Temple and Schur bounds for Mn₅ as a square pyramid

Sites 1, 3, 5 are Mn²⁺ (s = 5/2); sites 2, 4 are Mn³⁺ (s = 2). H = Σ J Sᵢ·Sⱼ over 8 bonds (model values, cm⁻¹):
J = 6 on 2–5, 4–5
J = −4 on 1–2, 1–4, 2–3, 3–4
J = 3 on 1–5, 3–5
Bound E(S), the lowest energy of total spin S, and find the ground state's spin.

Bounds are rounded outwards (lower ones down, upper ones up), and the squared elements w and the terms of Schur's sum are rounded up. Errors and differences come from the printed numbers.

With S(…) summing spins, H is H₀ = −4 S(1,3)·S(2,4) + 3 S(1,2,3,4)·S₅ plus V = 3 S₂·S₅ + 3 S₄·S₅. If S(1,3), S(2,4) and S(1,2,3,4) have spins a, b and c, H₀ has Kambe's levels ε = 2 a(a+1) + 2 b(b+1) − 3.5 c(c+1) + 1.5 S(S+1) − 13.125. Piece by piece,
  3 S₅·S(2,4) ≥ −3×(5/2)×(4 + 1) = −37.5
So V ≥ −37.5.

By Weyl, a sector's nth level is at least its nth ε − 37.5; ρ is this bound for n = 2. Its first Kambe state has ⟨H⟩ = η ≥ E, where each bond of V adds J × projection factors × the dot product of the groups it joins. V's squared elements w to other states follow from 6j symbols, and only nonzero ones are listed. Temple gives E ≥ η − Σw/(ρ − η) if η < ρ. The Schur complement gives E ≥ L if L < ρ and Σ w/(ε − 37.5 − L) ≤ η − L.

S = 13/2, 54 multiplets: (a, b, c) = (5, 4, 9) at ε = −155, (4, 4, 8) at −112, (5, 3, 8) at −108, (5, 4, 8) at −92, …
  η = −155 + 3×(2/9)×(−25) + 3×(2/9)×(−25) = −565/3, between −188.3334 and −188.3333, and ρ = −149.5.
  To (5, 4, 8) at −92: w = (3 + 3)²×6175/5508 < 40.36
  Temple: E ≥ −188.3334 − 40.36/38.8333 ≥ −189.373.
  Schur: L = −189.012 works, as 40.36/59.512 ≤ 0.6782 ≤ 0.6786.

S = 11/2, 73 multiplets: (a, b, c) = (4, 4, 8) at ε = −131.5, (5, 3, 8) at −127.5, (5, 4, 8) at −111.5, (3, 4, 7) at −91.5, …
  η = −131.5 + 3×(1/4)×(−45/2) + 3×(1/4)×(−45/2) = −165.25, and ρ = −165.
  To (4, 4, 7) at −75.5: w = (3 + 3)²×187/192 < 35.07
  Temple: E ≥ −165.25 − 35.07/0.25 ≥ −305.530, worse than Weyl's −169.
  Schur: L = −165.913 works, as 35.07/52.913 ≤ 0.6628 ≤ 0.663.

S = 15/2, 35 multiplets: (a, b, c) = (5, 4, 9) at ε = −132.5, (4, 4, 8) at −89.5, (5, 3, 8) at −85.5, (5, 4, 8) at −69.5, …
  η = −132.5 + 3×(2/9)×(−35/2) + 3×(2/9)×(−35/2) = −935/6, between −155.83334 and −155.83333, and ρ = −127.
  To (5, 4, 8) at −69.5: w = (3 + 3)²×2800/1377 < 73.203
  Temple: E ≥ −155.83334 − 73.203/28.83333 ≥ −158.373.
  Schur: L = −157.289 works, as 73.203/50.289 ≤ 1.45565 ≤ 1.45566.

Diagonalization certifies −188.86967 ≤ E(13/2) ≤ −188.86966. Errors from that upper end, relative to η − E ≈ −188.3333 + 188.86966 = 0.53636, with Schur and Ritz keeping the lowest Kambe states exactly:
  Weyl: ≥ −192.5 (677%)
  Temple: ≥ −189.373 (94%)
  1 to 3 states: ≥ −189.012 (27%), ≤ −188.3333 (100%)
  6 to 9 states: ≥ −188.8713 (0.31%), ≤ −188.8630 (1.2%)
  16 states: ≥ −188.86969 (<0.01%), ≤ −188.86961 (<0.01%)
Second-order perturbation theory, −188.3333 − 40.36/63 ≈ −188.974, is too low by 19% of η − E.

For other spins Weyl gives E(9/2) ≥ −145.5 from (3, 4, 7), E(17/2) ≥ −144.5 from (5, 4, 9), E(7/2) ≥ −126 from (3, 3, 6), and no less for the rest. So S = 13/2 is lowest, by between −165.913 + 188.86966 = 22.95666 and −165.25 + 188.86967 = 23.61967 cm⁻¹.